Exactly solvable pieces for the SU(3) Heisenberg model on the frustrated bilayer J₁–J₂ square lattice, J = (1, 1, 1, 1, 1)

SU(3) spins, each with three colours, sit on the infinite frustrated bilayer J₁–J₂ square lattice. Its 2D cell has two sites (A1, A2), and A1(1,0) is A1 shifted by (1,0) cells. Each cell's 17 bonds form five symmetry classes:
class 1, J₁ = 1: A1–A1(1,0), A1–A1(0,1), A2–A2(1,0), A2–A2(0,1) (in a layer, making separate nets)
class 2, J₂ = 1: A1–A1(1,1), A1–A1(1,−1), A2–A2(1,1), A2–A2(1,−1) (in a layer, making separate nets)
class 3, J₃ = 1: A1–A2 (rungs, making dimers)
class 4, J₄ = 1: A1–A2(1,0), A1–A2(−1,0), A1–A2(0,1), A1–A2(0,−1) (diagonals between the layers, making separate nets)
class 5, J₅ = 1: A1–A2(1,1), A1–A2(1,−1), A1–A2(−1,1), A1–A2(−1,−1) (diagonals between the layers, making separate nets)
H = Σ J Pᵢⱼ counts each bond once, and Pᵢⱼ swaps two sites' colours. Bound the ground-state energy per site, e.

Decimal bounds are rounded outwards (lower ones down, upper ones up). Gaps and percentages come from the printed numbers.

Let pₖ be the mean of ⟨P⟩ over class k. The classes have 2, 2, 1/2, 2 and 2 bonds per site, so e = 2p₁ + 2p₂ + (1/2)p₃ + 2p₄ + 2p₅. An operator inequality on a small piece, averaged over its symmetry copies, constrains p₁, p₂, p₃, p₄ and p₅ in any state. Minimizing e under such constraints gives a lower bound. A piece's sites are numbered as listed. The sum C of all swaps within a set equals Σ (column − row) over the boxes of its Young diagram, which has at most three rows, and subsets' diagrams combine by the Littlewood–Richardson rule. Diagrams are given by row lengths, in the order of the C terms.

Single bonds allow −1 ≤ p₁, p₂, p₃, p₄, p₅ ≤ 1, so e ≥ −17/2, with the optimum p = (−1, −1, −1, −1, −1).

Stars.
(a) On the 17-arm star {A1, A2, A1(1,0), A1(−1,0), A1(0,1), A1(0,−1), A2(1,0), A2(−1,0), A2(0,1), A2(0,−1), A1(1,1), A1(1,−1), A1(−1,1), A1(−1,−1), A2(1,1), A2(1,−1), A2(−1,1), A2(−1,−1)}, the sum of the 17 swaps = C(1…18) − C(2…18) has minimum −2, at [9,8,1] [9,8] (C = 54, 56), [10,7,1] [10,7] (C = 57, 59), [11,6,1] [11,6] (C = 62, 64) and others, and next −1. Its four class-1, four class-2, one class-3, four class-4 and four class-5 bonds give 4p₁ + 4p₂ + p₃ + 4p₄ + 4p₅ ≥ −2, which the last optimum's −17 violates.
By (a), e = (1/2)(4p₁ + 4p₂ + p₃ + 4p₄ + 4p₅) ≥ −1, now at p = (0, 0, 0, 0, −1/2).

Simplices.
(b) On the 8-site simplex {A1, A2, A1(1,0), A1(0,−1), A2(1,0), A2(0,−1), A1(1,−1), A2(1,−1)}, the sum of the 28 swaps = C(1…8) has minimum 0, at [3,3,2], and next 2, at [4,2,2]. Its eight class-1, four class-2, four class-3, eight class-4 and four class-5 bonds give 8p₁ + 4p₂ + 4p₃ + 8p₄ + 4p₅ ≥ 0, which the last optimum's −2 violates.
The new optimum also rests on pieces of an earlier kind.
(c) On the eight-arm star {A1, A1(1,1), A1(1,−1), A1(−1,1), A1(−1,−1), A2(1,1), A2(1,−1), A2(−1,1), A2(−1,−1)}, P₁₂+P₁₃+P₁₄+P₁₅+P₁₆+P₁₇+P₁₈+P₁₉ = C(1…9) − C(2…9) has minimum −2, at [4,4,1] [4,4] (C = 6, 8), [5,3,1] [5,3] (C = 8, 10), [6,2,1] [6,2] (C = 12, 14) and others, and next −1. Its bonds 1–2, 1–3, 1–4, 1–5 (class 2) and 1–6, 1–7, 1–8, 1–9 (class 5) give 4p₂ + 4p₅ ≥ −2, which the last optimum's −2 just meets.
(d) On the 16-arm star {A1, A1(1,0), A1(−1,0), A1(0,1), A1(0,−1), A2(1,0), A2(−1,0), A2(0,1), A2(0,−1), A1(1,1), A1(1,−1), A1(−1,1), A1(−1,−1), A2(1,1), A2(1,−1), A2(−1,1), A2(−1,−1)}, the sum of the 16 swaps = C(1…17) − C(2…17) has minimum −2, at [8,8,1] [8,8] (C = 46, 48), [9,7,1] [9,7] (C = 48, 50), [10,6,1] [10,6] (C = 52, 54) and others, and next −1. Its four class-1, four class-2, four class-4 and four class-5 bonds give 4p₁ + 4p₂ + 4p₄ + 4p₅ ≥ −2, which the last optimum's −2 just meets.
By (c), (d) and (b), e = (1/8)(4p₂ + 4p₅) + (1/4)(4p₁ + 4p₂ + 4p₄ + 4p₅) + (1/8)(8p₁ + 4p₂ + 4p₃ + 8p₄ + 4p₅) ≥ −1/4 − 1/2 = −3/4, now at p = (0, 0, 1/2, 0, −1/2).

Complete multipartite pieces.
(e) On the complete multipartite graph of 1 + 1 + 1 + 1 + 1 + 1 + 2 sites {A2, A1(1,0), A1(0,1), A2(1,0), A2(0,1), A2(1,1), A1, A1(1,1)}, the sum of the 27 swaps = C(1…8) − C(7,8) has minimum −1, at [3,3,2] [2] (C = 0, 1), and next 1, for example at [3,3,2] [1,1] (C = 0, −1). Its eight class-1, three class-2, four class-3, eight class-4 and four class-5 bonds give 8p₁ + 3p₂ + 4p₃ + 8p₄ + 4p₅ ≥ −1, which the last optimum's 0 satisfies.
They gain nothing, as p = (0, 0, 1/2, 0, −1/2) still satisfies all 228 inequalities kept for these pieces. The others aren't listed here.

Pieces with weighted inner bonds gain nothing, as p = (0, 0, 1/2, 0, −1/2) still satisfies all 9158 inequalities kept for these pieces, which aren't listed here.

Trial states give upper bounds.
A group of n sites, antisymmetrized in n colours, has P = −1 inside. Between groups of n and m sites with s colours in common, ⟨P⟩ = s/(nm).
Colour {A1, A2} with 1,2, {A1(0,1), A2(−1,1)} with 2,3, {A1(1,0), A2(0,1)} with 1,2 and {A2(1,0), A1(1,−1)} with 1,3, and repeat by (2,0) and (0,2). Then p₁ = (12 × 1/4 + 4 × 1/2)/16 = 5/16, p₂ = 1/4, p₃ = (−1 + 3 × 1/4)/4 = −1/16, p₄ = (2 × (−1) + 8 × 1/4 + 6 × 1/2)/16 = 3/16 and p₅ = (−1 + 12 × 1/4 + 3 × 1/2)/16 = 7/32, so e ≤ 61/32 = 1.90625.
Colour {A1, A1(0,1), A2(0,1)} with 1,2,3 and {A2, A1(0,−1), A2(0,−1)} with 1,2,3, and repeat by (1,1) and (1,−2). Then p₁ = (2 × (−1) + 10 × 1/3)/12 = 1/9, p₂ = 1/3, p₃ = (2 × (−1) + 1/3)/3 = −5/9, p₄ = (2 × (−1) + 10 × 1/3)/12 = 1/9 and p₅ = 1/3, so e ≤ 3/2 = 1.5.
Random colours have e = 17/6, and the second state gains 4/3 on that.

Each row keeps the pieces above it, except in the last column. Gaps run from the exact fractions above to the 3/2 of the second state, relative to that gain.
pieces added | inequalities kept for these pieces (the strongest for each left side) | e ≥ | gap | e ≥ from these and single bonds
single bonds | 10 | −8.5000 | 750% | −8.5000
stars | 34 | −1.0000 | 188% | −1.0000
simplices | 21 | −0.7500 | 169% | −2.5000
complete multipartite pieces | 228 | −0.7500 | 169% | −0.9063
pieces with weighted inner bonds | 9158 | −0.7500 | 169% | −1.1807
The last column also rests on:
  8p₁ + 4p₂ + 4p₃ + 8p₄ + 3p₅ ≥ −1, from equal weights on the complete multipartite graph of 1 + 1 + 1 + 1 + 1 + 1 + 2 sites {A2, A1(1,0), A1(0,1), A2(1,0), A2(0,1), A1(1,1), A1, A2(1,1)}
  8p₂ + 8p₅ ≥ −4, from equal weights on the complete bipartite graph of 2 + 8 sites {A1, A2, A1(1,1), A1(1,−1), A1(−1,1), A1(−1,−1), A2(1,1), A2(1,−1), A2(−1,1), A2(−1,−1)}
  8p₁ + 8p₂ + 8p₄ + 8p₅ ≥ −4, from equal weights on the complete bipartite graph of 2 + 16 sites {A1, A2, A1(1,0), A1(−1,0), A1(0,1), A1(0,−1), A2(1,0), A2(−1,0), A2(0,1), A2(0,−1), A1(1,1), A1(1,−1), A1(−1,1), A1(−1,−1), A2(1,1), A2(1,−1), A2(−1,1), A2(−1,−1)}
  12p₂ + p₃ + 12p₅ ≥ −7, from weights 2 (1–4, 1–5, 1–6, 1–7, 2–4, 2–5, 2–6, 2–7, 3–4, 3–5, 3–6, 3–7) and 1 (2–3) on the 7-site piece {A1(2,0), A1, A2, A1(1,1), A1(1,−1), A2(1,1), A2(1,−1)}
  6p₁ + 4p₂ + 2p₃ + 8p₄ + 4p₅ ≥ −2, from weights 1 (1–2, 1–3, 1–4, 1–5, 1–6, 1–7, 1–8, 2–3, 2–4, 2–5, 2–6, 2–7, 2–8, 3–4, 3–5, 3–6, 3–7, 3–8, 4–5, 4–6, 4–7, 4–8, 5–6, 7–8) on the 8-site piece {A1, A2, A1(1,0), A2(1,0), A1(0,1), A2(1,1), A1(0,−1), A2(1,−1)}
  38p₁ + 36p₂ + 8p₃ + 32p₄ + 24p₅ ≥ −18, from weights 8 (1–2, 1–3, 2–3), 6 (1–4, 1–5, 1–6, 1–7, 1–8, 1–9, 2–4, 2–5, 2–6, 2–7, 2–8, 2–9, 3–4, 3–5, 3–6, 3–7, 3–8, 3–9) and 3 (6–7, 8–9) on the 9-site piece {A1, A2, A1(1,0), A2(1,1), A2(1,−1), A1(0,1), A1(1,1), A1(0,−1), A1(1,−1)}
  32p₁ + 36p₂ + 8p₃ + 38p₄ + 24p₅ ≥ −18, from weights 8 (1–2, 1–3, 2–3), 6 (1–4, 1–5, 1–6, 1–7, 1–8, 1–9, 2–4, 2–5, 2–6, 2–7, 2–8, 2–9, 3–4, 3–5, 3–6, 3–7, 3–8, 3–9) and 3 (6–7, 8–9) on the 9-site piece {A1, A2, A1(1,0), A1(1,1), A1(1,−1), A1(0,1), A2(1,1), A1(0,−1), A2(1,−1)}
  38p₁ + 24p₂ + 8p₃ + 32p₄ + 36p₅ ≥ −18, from weights 8 (1–2, 1–3, 2–3), 6 (1–4, 1–5, 1–6, 1–7, 1–8, 1–9, 2–4, 2–5, 2–6, 2–7, 2–8, 2–9, 3–4, 3–5, 3–6, 3–7, 3–8, 3–9) and 3 (6–7, 8–9) on the 9-site piece {A1, A2, A1(1,0), A1(1,1), A1(1,−1), A2(0,1), A2(1,1), A2(0,−1), A2(1,−1)}
  for simplices, e = p₂ + (1/2)(−p₃) + p₅ + (1/4)(8p₁ + 4p₂ + 4p₃ + 8p₄ + 4p₅) ≥ −1 − 1/2 − 1 = −5/2
  for complete multipartite pieces, e = (1/16)(8p₁ + 3p₂ + 4p₃ + 8p₄ + 4p₅) + (1/16)(8p₁ + 4p₂ + 4p₃ + 8p₄ + 3p₅) + (9/128)(8p₂ + 8p₅) + (1/8)(8p₁ + 8p₂ + 8p₄ + 8p₅) ≥ −1/16 − 1/16 − 9/32 − 1/2 = −29/32
  for pieces with weighted inner bonds, e = (1/34)(12p₂ + p₃ + 12p₅) + (4/119)(6p₁ + 4p₂ + 2p₃ + 8p₄ + 4p₅) + (2/357)(38p₁ + 36p₂ + 8p₃ + 32p₄ + 24p₅) + (1/51)(32p₁ + 36p₂ + 8p₃ + 38p₄ + 24p₅) + (3/119)(38p₁ + 24p₂ + 8p₃ + 32p₄ + 36p₅) ≥ −7/34 − 8/119 − 12/119 − 6/17 − 54/119 = −281/238
Of the inequalities kept in all rows together, 9428 aren't printed above, as no bound in the table needs them.

So −0.7500 ≤ e ≤ 1.5000. The second state leaves slack 14/3 in (c), 50/9 in (d) and 20/9 in (b). Multiplied by 1/8, 1/4 and 1/8, that is 26%, 62% and 12% of the gap of 9/4.

Varying J₂ alone also uses:
  4p₂ ≥ −2, from equal weights on the four-arm star {A1, A1(1,1), A1(1,−1), A1(−1,1), A1(−1,−1)}
  4p₅ ≥ −2, from equal weights on the four-arm star {A1, A2(1,1), A2(1,−1), A2(−1,1), A2(−1,−1)}
  4p₁ + 4p₄ + 4p₅ ≥ −2, from equal weights on the twelve-arm star {A1, A1(1,0), A1(−1,0), A1(0,1), A1(0,−1), A2(1,0), A2(−1,0), A2(0,1), A2(0,−1), A2(1,1), A2(1,−1), A2(−1,1), A2(−1,−1)}
  4p₁ + p₃ + 4p₄ + 4p₅ ≥ −2, from equal weights on the 13-arm star {A1, A2, A1(1,0), A1(−1,0), A1(0,1), A1(0,−1), A2(1,0), A2(−1,0), A2(0,1), A2(0,−1), A2(1,1), A2(1,−1), A2(−1,1), A2(−1,−1)}
The bound is then a broken line:
J₂ | optimal p | e ≥
0 to 1/4 | (0, 1/2, 0, 0, −1/2) | −1 + J₂
1/4 to 1 | (0, 0, 1/2, 0, −1/2) | −3/4
1 to 2 | (0, −1/2, 1/2, 0, 0) | 1/4 − J₂